Moment hierarchy for a compass–Heisenberg-type model on a five-coordinated cubic net, K = (1, 1), J = 1

Spins 1/2 with Pauli matrices σ = (X, Y, Z) sit on an infinite five-coordinated cubic net. Its 3D cell has six sites (A1 to A6), and A3(−1,0,−1) is A3 shifted by (−1,0,−1) cells. Each cell's 15 bonds form two symmetry classes:
class 1, K₁ = 1: x-bond A1–A3(−1,0,−1); y-bond A5–A6; z-bond A2–A4 (making dimers)
class 2, K₂ = 1: x-bonds A2–A5(0,−1,−1), A2–A6(0,−1,−1), A4–A5, A4–A6; y-bonds A1–A2, A1–A4, A2–A3, A3–A4; z-bonds A1–A5(−1,−1,−1), A1–A6(0,0,−1), A3–A5(0,−1,0), A3–A6(1,0,0) (making a connected net)
H = Σ K σᵞᵢσᵞⱼ + J Σ σᵢ·σⱼ counts each bond once, with J = 1. Here γ is the bond's own axis. Bound the ground-state energy per site, e.

Bounds and proved ranges are rounded outwards (lower ends down, upper ends up), and a tiny safety margin can shift even round values. Gaps and percentages come from the printed numbers.

Let k₁, k₂ be the means of ⟨σᵞσᵞ⟩ over each class and c₁, c₂ those of ⟨σ·σ⟩ over each class. Then e = 0.5 k₁ + 2k₂ + 0.5 c₁ + 2c₂. A symmetry that permutes the bonds' axes permutes X, Y and Z with them, by a rotation that includes time reversal if the permutation is odd. One bond is diagonal in Bell states, with levels −4, 0, 2, 2. Term by term, e ≥ −(5/2) × 4 = −10.0000.

Any state bounds e from above. These repeat a unit along the given cell vectors, perhaps with commuting or disjoint gates on top, so that interval arithmetic can evaluate them on the infinite lattice.
optimized unit | repeated by | e ≤
24 unentangled spins | (2,2,0) (1,0,1) (0,1,1) | −2.1519
twelve spins with 30 commuting gates exp(−iθSᶻSᶻ), one a bond, in local axes | (1,1,0) (1,0,1) (0,1,1) | −2.9061
two 12-site clusters | (2,2,0) (1,0,1) (0,1,1) | −2.7825
one 12-site cluster joined by three 4-site gates | (1,1,0) (1,0,1) (0,1,1) | −3.0496

The matrix ⟨P†Q⟩ over any list of operators is positive semidefinite in every state. A ground state averaged over symmetries keeps its energy, so entries can be equated under translations and 24 point operations, and many vanish or coincide by spin symmetries and time reversal. Optimizing over the remaining entries, or moments, is a semidefinite program, whose dual certificate is verified in interval arithmetic. The list is centred on A1, with 1 included, and reach is the sum of an operator's sites' distances from the centre, in bonds. For example, with A1, A3(−1,0,−1), A2, A6(0,0,−1) as sites 0 to 3, the matrix's real part includes
P \ Q | X₀ | X₁ | X₂ | iZ₀Y₂ | iZ₀Y₃
X₀ | 1 | k₁ | ⟨X₀X₂⟩ | k₂ | ⟨X₀X₂⟩
X₁ | k₁ | 1 | ⟨X₁X₂⟩ | 0 | 0
X₂ | ⟨X₀X₂⟩ | ⟨X₁X₂⟩ | 1 | −⟨Z₀Z₂⟩ | 0
iZ₀Y₂ | k₂ | 0 | −⟨Z₀Z₂⟩ | 1 | ⟨Y₂Y₃⟩
iZ₀Y₃ | ⟨X₀X₂⟩ | 0 | 0 | ⟨Y₂Y₃⟩ | 1

rung | operators added (how many) | moments | e ≥ | relative gap to −3.0496 | uncertified k₁, k₂, c₁, c₂ | seconds
1 | X, Y, Z to reach 1 (18); H's own bond strings to reach 1 (15) | 15 | −3.8053 | 25% | −0.18, −0.50, −0.03, −1.35 | <0.1
2 | X, Y, Z to reach 2 (57); H's own bond strings to reach 3 (66) | 363 | −3.7972 | 25% | −0.12, −0.50, 0.12, −1.40 | 0.1
3 | other Pauli strings on bonds to reach 2 (48) | 399 | −3.5759 | 17% | −0.18, −0.49, 0.07, −1.27 | 0.2
4 | products of spins two steps apart to reach 2 (180) | 1239 | −3.5093 | 15% | −0.15, −0.49, 0.14, −1.26 | 1
5 | three-spin products to reach 2 (270) | 1239 | −3.4488 | 13% | −0.10, −0.49, 0.24, −1.27 | 2
6 | other Pauli strings on bonds to reach 4 (174); products of spins two steps apart to reach 3 (306); three-spin products to reach 3 (675) | 4191 | −3.3090 | 8.5% | −0.07, −0.49, 0.33, −1.23 | 29
Three-spin products live on connected triples. Here and below, a list inherits the bound of any list that it contains, where that is higher than its own solve gave.

Starting from rung 5's −3.4488, each group of operators is either dropped or extended by one shell, and the extensions' gains were used to choose rung 6:
operators | e ≥ if dropped | next reach (how many) | moments | e ≥ if extended
X, Y, Z | −3.4488 | 3 (147) | 2565 | −3.3967
H's own bond strings | −3.4572 | 4 (87) | 1611 | −3.4423
other Pauli strings on bonds | −3.4488 | 3 (132) | 1881 | −3.3696
products of spins two steps apart | −3.4903 | 3 (306) | 2355 | −3.4289
three-spin products | −3.5093 | 3 (675) | 2307 | −3.3270
Dropping three-spin products costs most, 0.0605 or 15% of that rung's gap. Of the extensions that were run, that of three-spin products gains most, 0.1218 or 31% of that rung's gap. Adding other Pauli strings on bonds gained 0.2213 at first, but none of that is lost by dropping them now.

Rung 6 raises the −10.0000 found by hand to −3.3090, with a separate certificate that isn't printed. So −3.3090 ≤ e ≤ −3.0496, which is 0.8977 to 1.1571 below the unentangled state's −2.1519. Diagonalizing 12 sites with periods (1,1,0) (1,0,1) (0,1,1) gives an uncertified −3.2224. Minimizing and maximizing a mean under rung 5 and e ≤ −3.0496 bounds it too.
symmetry-averaged mean | rung 6, uncertified | best trial state | proved range
k₁ | −0.071 | 0.128 | −0.583 to 0.438
k₂ | −0.489 | −0.480 | −0.587 to −0.294
c₁ | 0.327 | 0.754 | not run
c₂ | −1.229 | −1.265 | −1.422 to −0.768

At other values of J, rung 5 and a state with commuting gates, its repeating unit and angles chosen afresh for each row, give these bounds, beside the rung's uncertified means:
J | e ≥ | e ≤ | relative gap | k₁ | k₂ | c₁ | c₂
0.25 | −1.7182 | −1.4558 | 18% | −0.26 | −0.54 | 0.25 | −1.09
0.5 | −2.2663 | −1.8479 | 23% | −0.18 | −0.52 | 0.22 | −1.20
0.75 | −2.8501 | −2.2789 | 25% | −0.13 | −0.50 | 0.23 | −1.24
1.25 | −4.0552 | −3.4291 | 18% | −0.07 | −0.49 | 0.24 | −1.28
1.5 | −4.6660 | −3.9554 | 18% | −0.06 | −0.48 | 0.25 | −1.29
2 | −5.8950 | −5.0132 | 18% | −0.03 | −0.47 | 0.25 | −1.30